The least nuclear charge that holds eight bosons, each of charge −1

In the continuum, bosons of unit mass, eight of charge −1, surround a fixed charge Z: H = Σ (pᵢ²/2 − Zqᵢ/rᵢ) + Σ qᵢqⱼ/rᵢⱼ, with qᵢ their charges' magnitudes. Bound Z*, the infimum of the Z at which the bottom E of its spectrum is an eigenvalue.

1. Lieb's argument. Let ψ be a normalizable ground state, and take the inner product of (H − E)ψ = 0 with rᵢψ, the weight being cut off far away if need be. The Hamiltonian without particle i is at least E, and the kinetic term is positive, as rp² + p²r > 0 by Hardy's inequality. So Σⱼ qᵢqⱼ⟨rᵢ/rᵢⱼ⟩ < Zqᵢ. Summed over any group, with rᵢ + rⱼ ≥ rᵢⱼ, this gives (Σq)² − Σq² < 2ZΣq.
All particles: Z > (8² − 8)/16 = 3.5

2. Adding the last particle. Multiply a lowest state of the others by e^(−ζr), whose normalized density has a potential nowhere above ζ. Symmetry needn't be imposed, as the lowest energy is always bosonic. The energy changes by at most ζ²/2 − (Z − 7)ζ for a charge −1. For Z > 7 that can be negative, so E lies below every threshold, and is an eigenvalue by the HVZ theorem.

Result: 3.5 ≤ Z* ≤ 7. The gap is 43.75% of the charge that makes it neutral, 8.

At Z = 9, the best ζ in step 2 shows that removal costs I ≥ 2²/2 for a charge −1. The Hamiltonian without particle i is then at least E + Iᵢ, and step 1 sharpens to Σ Iᵢ⟨rᵢ⟩ < ZΣq − Σ qᵢqⱼ, over pairs. That gives 16⟨r⟩ < 9·8 − 28 = 44. So the mean radius is below 2.75.

Second case. Bosons of unit mass, nine of charge −1, surround a fixed charge Z: H = Σ (pᵢ²/2 − Zqᵢ/rᵢ) + Σ qᵢqⱼ/rᵢⱼ, with qᵢ their charges' magnitudes.

1. Lieb's argument.
All particles: Z > (9² − 9)/18 = 4

2. Adding the last particle. The energy changes by at most ζ²/2 − (Z − 8)ζ for a charge −1. For Z > 8 that can be negative, so E lies below every threshold, and is an eigenvalue by the HVZ theorem.

Result: 4 ≤ Z* ≤ 8. The gap is 44.4% of the charge that makes it neutral, 9.

At Z = 10, the best ζ in step 2 shows that removal costs I ≥ 2²/2 for a charge −1. That gives 18⟨r⟩ < 10·9 − 36 = 54. So the mean radius is below 3.

Third case. Bosons of unit mass, ten of charge −1, surround a fixed charge Z: H = Σ (pᵢ²/2 − Zqᵢ/rᵢ) + Σ qᵢqⱼ/rᵢⱼ, with qᵢ their charges' magnitudes.

1. Lieb's argument.
All particles: Z > (10² − 10)/20 = 4.5

2. Adding the last particle. The energy changes by at most ζ²/2 − (Z − 9)ζ for a charge −1. For Z > 9 that can be negative, so E lies below every threshold, and is an eigenvalue by the HVZ theorem.

Result: 4.5 ≤ Z* ≤ 9. The gap is 45.0% of the charge that makes it neutral, 10.

At Z = 11, the best ζ in step 2 shows that removal costs I ≥ 2²/2 for a charge −1. That gives 20⟨r⟩ < 11·10 − 45 = 65. So the mean radius is below 3.25.

Fourth case. Bosons of unit mass, eleven of charge −1, surround a fixed charge Z: H = Σ (pᵢ²/2 − Zqᵢ/rᵢ) + Σ qᵢqⱼ/rᵢⱼ, with qᵢ their charges' magnitudes.

1. Lieb's argument.
All particles: Z > (11² − 11)/22 = 5

2. Adding the last particle. The energy changes by at most ζ²/2 − (Z − 10)ζ for a charge −1. For Z > 10 that can be negative, so E lies below every threshold, and is an eigenvalue by the HVZ theorem.

Result: 5 ≤ Z* ≤ 10. The gap is 45.5% of the charge that makes it neutral, 11.

At Z = 12, the best ζ in step 2 shows that removal costs I ≥ 2²/2 for a charge −1. That gives 22⟨r⟩ < 12·11 − 55 = 77. So the mean radius is below 3.5.